Bound states of a network with twelve attractive vertices and one lead

The wires are EH, IL, KM, LN of length 1; AB, AC, BD, CE, CF, DG, FJ, HI, HJ, IK, MN of length 2. A half-infinite lead starts at G. A continuous ψ has the energy ∫ψ′² + Σαψ(vertex)², with α = −2 at A, B, D, E, F, G, H, J, K, L, M and N; α = 0 at C and I. Count the levels λ = −κ² below the continuum, and bound them.

Bounds on λ and κ are rounded outwards (lower ones down, upper ones up), and for the supersolution κ coth κℓ is rounded down and κ/sinh κℓ up. Percentages and factors come from the printed bounds, and are rounded up.

For given vertex values, named after the vertices, the least energy is approached with ψ linear on the wires and nearly constant on the leads:

−A² − B² + 3C²/2 − D² − E²/2 − F² − 3G²/2 + 2I² − J² − K²/2 − M²/2 − N²/2 − AB − AC − BD − CE − CF − DG − 2EH − FJ − HI − HJ − IK − 2IL − 2KM − 2LN − MN
= −(3/2)(G + D/3)² − (5/6)(D + 3B/5)² − (7/10)(B + 5A/7)² − (9/14)(A + 7C/9)² + (17/9)(C − 9E/34 − 9F/34)² − (43/68)(E + 9F/43 + 68H/43)² − (95/86)(F − 18H/95 + 43J/95)² − (147/190)(J + 113H/147)² + (611/294)(H − 147I/611)² + (2297/1222)(I − 611K/2297 − 1222L/2297)² − (1454/2297)(K + 611L/1454 + 2297M/1454)² − (611/1454)(L − M + 1454N/611)² + (3/2)(M − N)² + (232/611)N².

With nine negative squares, there are exactly nine negative levels.

Cutting every wire at its midpoint lowers all levels, and forcing ψ = 0 at a vertex's neighbours raises the lowest. Either way, each attractive vertex is left at the centre of a star, whose κ solves one equation.

vertex | cut star | pinned star
A, B, D, F, J | κ[2 tanh(κ)] = 2, κ ≤ 1.2 | κ[2 coth(2κ)] = 2, κ ≥ 0.957
E, K, M, N | κ[tanh(κ/2) + tanh(κ)] = 2, κ ≤ 1.362 | κ[coth(κ) + coth(2κ)] = 2, κ ≥ 0.742
G | κ[1 + tanh(κ)] = 2, κ ≤ 1.109 | κ[1 + coth(2κ)] = 2, κ ≥ 0.98
H | κ[tanh(κ/2) + 2 tanh(κ)] = 2, κ ≤ 1.005 | unbound: Σ1/ℓ = 2 ≥ 2
L | κ[2 tanh(κ/2)] = 2, κ ≤ 1.544 | unbound: Σ1/ℓ = 2 ≥ 2

So −2.39 ≤ λ₁ ≤ −0.960.

For given vertex values, the least energy plus κ²∫ψ² is a quadratic form. Its matrix Q has the diagonal α + κ×(leads) + Σκ coth κℓ and the off-diagonals −κ/sinh κℓ. At κ = 1.33, (κ coth κℓ, κ/sinh κℓ) is (1.530, 0.757) for ℓ = 1; (1.343, 0.187) for ℓ = 2. Rounded down and applied to (1, 1, 1, 1, 2, 1, 1, 2, 9, 1, 46, 38, 50, 44), Q gives

A: 0.686×1 − 0.187×(1 + 1) = 0.312
B: 0.686×1 − 0.187×(1 + 1) = 0.312
C: 4.029×1 − 0.187×(1 + 2 + 1) = 3.281
D: 0.686×1 − 0.187×(1 + 1) = 0.312
E: 0.873×2 − 0.187×1 − 0.757×2 = 0.045
F: 0.686×1 − 0.187×(1 + 1) = 0.312
G: 0.673×1 − 0.187×1 = 0.486
H: 2.216×2 − 0.757×2 − 0.187×(9 + 1) = 1.048
I: 4.216×9 − 0.187×(2 + 46) − 0.757×38 = 0.202
J: 0.686×1 − 0.187×(1 + 2) = 0.125
K: 0.873×46 − 0.187×9 − 0.757×50 = 0.625
L: 1.060×38 − 0.757×(9 + 44) = 0.159
M: 0.873×50 − 0.757×46 − 0.187×44 = 0.6
N: 0.873×44 − 0.757×38 − 0.187×50 = 0.296

Such a positive vector with no negative row (a supersolution) makes Q positive semidefinite, so λ₁ ≥ −1.7689. In general Q has one negative pivot for each level below −κ². Take the pivots from A to N.

At κ = 1.325 they are 0.677, 0.624, 3.96, 0.620, 0.856, 0.668, 0.606, 1.53, 4.18, 0.600, 0.856, 0.914, 0.193, 0.00064, and at 1.324 the negative one is N's −0.0080, so −1.7557 ≤ λ₁ ≤ −1.7529.
At κ = 1.198 they are 0.436, 0.325, 3.51, 0.285, 0.642, 0.422, 0.246, 0.888, 3.82, 0.261, 0.643, 0.707, −0.332, 0.0035, and at 1.197 the negative ones are M's −0.34 and N's −0.0031, so −1.4353 ≤ λ₂ ≤ −1.4328.
At κ = 1.166 they are 0.376, 0.238, 3.34, 0.151, 0.589, 0.360, 0.0074, 0.639, 3.71, 0.107, 0.591, 0.651, −0.499, −0.193, and at 1.165 the negative ones are G's −0.0081, M's −0.50 and N's −0.20, so −1.3596 ≤ λ₃ ≤ −1.3572.
At κ = 1.136 they are 0.321, 0.146, 3.10, −0.089, 0.545, 0.308, 0.910, 0.493, 3.60, −0.00063, 0.645, 1.69, −0.553, 0.171, and at 1.135 the negative ones are D's −0.10, J's −0.0068, M's −0.65 and N's −0.24, so −1.2905 ≤ λ₄ ≤ −1.2882.
At κ = 1.059 they are 0.180, −0.191, 3.62, 0.461, 0.417, 0.158, 0.00030, −7.10, 3.54, 0.159, 0.418, 0.476, −1.26, −0.839, and at 1.058 the negative ones are B's −0.20, G's −0.0052, J's −0.013, M's −1.3 and N's −0.85, so −1.1215 ≤ λ₅ ≤ −1.1193.
At κ = 1.044 they are 0.153, −0.298, 3.46, 0.339, 0.393, 0.129, −0.089, −0.276, 3.74, 0.0097, 0.348, −0.150, 0.220, −27.2, and at 1.043 the negative ones are B's −0.31, G's −0.096, H's −0.29, J's −0.0093, M's −1.2 and N's −0.31, so −1.0900 ≤ λ₆ ≤ −1.0878.
At κ = 0.864 they are −0.159, 0.471, 2.55, −0.443, 0.124, −0.201, 0.011, −9.14, 3.09, 0.073, 0.125, 0.149, −9.00, −3.14, and at 0.863 the negative ones are A's −0.16, D's −0.45, F's −0.20, H's −13, J's −0.011, M's −7.4 and N's −2.7, so −0.7465 ≤ λ₇ ≤ −0.7447.
At κ = 0.771 they are −0.310, 0.075, 0.951, −5.17, −0.010, −0.151, −0.037, 1812, 2.88, 0.0014, −0.0082, 1.70, 4.72, −9.32, and at 0.77 the negative ones are A's −0.31, D's −5.7, E's −0.012, F's −0.18, G's −0.12, J's −0.0014, K's −0.0047 and N's −6.7, so −0.5945 ≤ λ₈ ≤ −0.5929.
At κ = 0.532 they are −0.648, −0.380, 2.48, −0.226, −0.291, −0.696, 0.011, −3.52, 2.49, 0.185, −0.307, −0.113, 5.28, 3.19, and at 0.531 the negative ones are A's −0.65, B's −0.38, D's −0.23, E's −0.29, F's −0.70, H's −29, J's −0.11, K's −0.30 and L's −0.095, so −0.2831 ≤ λ₉ ≤ −0.2819.

Against those upper bounds, κ² of the deepest cut stars overstates the binding energies by at most 36%, 30%, 37%, 45%, 66%, 33%, 94%, a factor of 2.5 and a factor of 5.2, and the supersolution, with κ set just above the numerical ground state's, overstates the first by at most 0.92%.